Temple and Lehmann bounds for a Coulomb-plus-square-root potential for strangeonium in the s wave

In the continuum in three dimensions, H = −2∇² + V(r), in GeV and GeV⁻¹, for two quarks of mass 0.5, with V(r) = −0.2/r + 0.7√r. Bound the lowest level E with ℓ = 0, using N-term polynomials in r times r e^(−0.4r) or in r² times r e^(−0.06r²) as reduced radial functions. Errors are relative to the kinetic energy.

Bounds are rounded outwards (lower ones down, upper ones up), and Temple's parameter ρ is rounded down. Errors and the gap come from the printed numbers.

Temple's bound, E ≥ ⟨H⟩ − σ²/(ρ − ⟨H⟩) with σ² = ⟨H²⟩ − ⟨H⟩², follows from (H − E)(H − ρ) ≥ 0. It needs a ρ above ⟨H⟩ and no higher than the rest of this sector's spectrum. Interval arithmetic shows V ≥ 2.4063 − 0.00688128/sinh²(0.16r) − 1.68589312 sech²(0.16r). That Pöschl–Teller potential, a constant plus 2[α²s(s − 1)/sinh²(αr) − α²b(b + 1) sech²(αr)] with α = 0.16, s = 0.84 and b = 5.26, adds 2[−α²(b − s − 2n)²] to that constant for n nodes. It therefore has its second level at 2.4063 + 2[−(0.16·2.42)²] ≈ 2.1065, so take ρ = 2.1. For reference, node counting gives 1.50462291 < E < 1.50462292, with a kinetic energy near 0.349. The tables give the N-term Ritz upper bound, that state's variance and Temple bound, and Lehmann's lower bound. Brackets give errors from the middle of the node count's interval.

For u = r e^(−0.4r), Hu/u = 1.4/r − 0.32 + 0.7√r. ⟨1/r⟩ = 2/5 = 0.4 and ⟨√r⟩ = 15√5 √π/32 ≈ 1.85781, so ⟨H⟩ ≈ 1.54047. The square is 1.96/r² − 0.896/r + 1.96/√r + 0.1024 − 0.448√r + 0.49r, so ⟨H²⟩ ≈ 0.6272 − 0.3584 + 1.1652 + 0.1024 − 0.8323 + 1.8375 ≈ 2.5416 and σ² ≈ 0.1686. Temple subtracts 0.1686/0.5595 ≈ 0.3013.
With u normalized and ru added, the matrices of 1, H and H² are S ≈ [[1, 3.75], [3.75, 18.75]], H ≈ [[1.54047, 5.88954], [5.88954, 33.2537]] and G ≈ [[2.54162, 8.97965], [8.97965, 62.473]]. From the unrounded entries, Ritz's equation is λ² − 3.83272λ + 3.52842 ≈ 0. Lehmann's bound, the best Temple bound in the span, is the root below ρ of det(G − ρH − λ(H − ρS)), here λ² − 9.85136λ + 12.3381 ≈ 0.
N | Ritz | its σ² | its Temple bound | Lehmann
1 | 1.541 (10%) | 0.1686 | 1.239 (76%) | 1.239 (76%)
2 | 1.537 (9.3%) | 0.234 | 1.121 (110%) | 1.472 (9.3%)
3 | 1.516 (3.3%) | 0.0519 | 1.427 (22%) | 1.5000 (1.3%)
4 | 1.50578 (0.33%) | 0.00213 | 1.5021 (0.72%) | 1.5034 (0.35%)
6 | 1.50481 (0.054%) | 0.00309 | 1.4996 (1.4%) | 1.50393 (0.20%)
8 | 1.5046319 (0.0026%) | 0.0000355 | 1.504572 (0.015%) | 1.504591 (0.0091%)
At N = 8 (0.1 s), the Ritz state's innermost 1% of probability carries 31% of σ², and its outermost 1% carries 45%. The node count's ρ = 2.155 would take Lehmann's bound to 1.504607 (0.0046%).

For u = r e^(−0.06r²), Hu/u = −0.2/r + 0.72 + 0.7√r − 0.0288r². ⟨1/r⟩ = 0.4√3/√π ≈ 0.390882010, ⟨√r⟩ ≈ 1.76199555 and ⟨r²⟩ = 25/2 = 12.5, so ⟨H⟩ ≈ 1.5152205. The square is 0.04/r² − 0.288/r − 0.28/√r + 0.5184 + 1.008√r + 0.50152r − 0.041472r² − 0.04032r^(5/2) + 0.00082944r⁴, so ⟨H²⟩ ≈ 0.0096000 − 0.1125740 − 0.1685503 + 0.5184000 + 1.7760915 + 1.6336262 − 0.5184000 − 1.0360534 + 0.2160000 ≈ 2.318140 and σ² ≈ 0.022247. Temple subtracts 0.022247/0.58478 ≈ 0.03804.
Adding r²u gives S ≈ [[1, 12.5], [12.5, 260.417]], H ≈ [[1.51522, 18.8356], [18.8356, 470.095]] and G ≈ [[2.31814, 28.6112], [28.6112, 895.008]]. From the unrounded entries, Ritz's equation is λ² − 3.78043λ + 3.43218 ≈ 0. Lehmann's is λ² − 4.17328λ + 3.98262 ≈ 0.
N | Ritz | its σ² | its Temple bound | Lehmann
1 | 1.516 (3.3%) | 0.0222 | 1.477 (7.9%) | 1.477 (7.9%)
2 | 1.516 (3.3%) | 0.0222 | 1.477 (7.9%) | 1.477 (7.9%)
3 | 1.5065 (0.54%) | 0.00953 | 1.490 (4.2%) | 1.492 (3.6%)
4 | 1.5061 (0.42%) | 0.00846 | 1.491 (3.9%) | 1.493 (3.3%)
6 | 1.50515 (0.15%) | 0.00522 | 1.4963 (2.4%) | 1.4972 (2.1%)
8 | 1.50490 (0.079%) | 0.00385 | 1.4984 (1.8%) | 1.4989 (1.6%)
At N = 8 (0.1 s), the Ritz state's innermost 1% of probability carries 70% of σ², and its outermost 1% carries 3%.

With ρ = 2.1, the tables give at best 1.504591 ≤ E ≤ 1.5046319, a gap of 0.012%.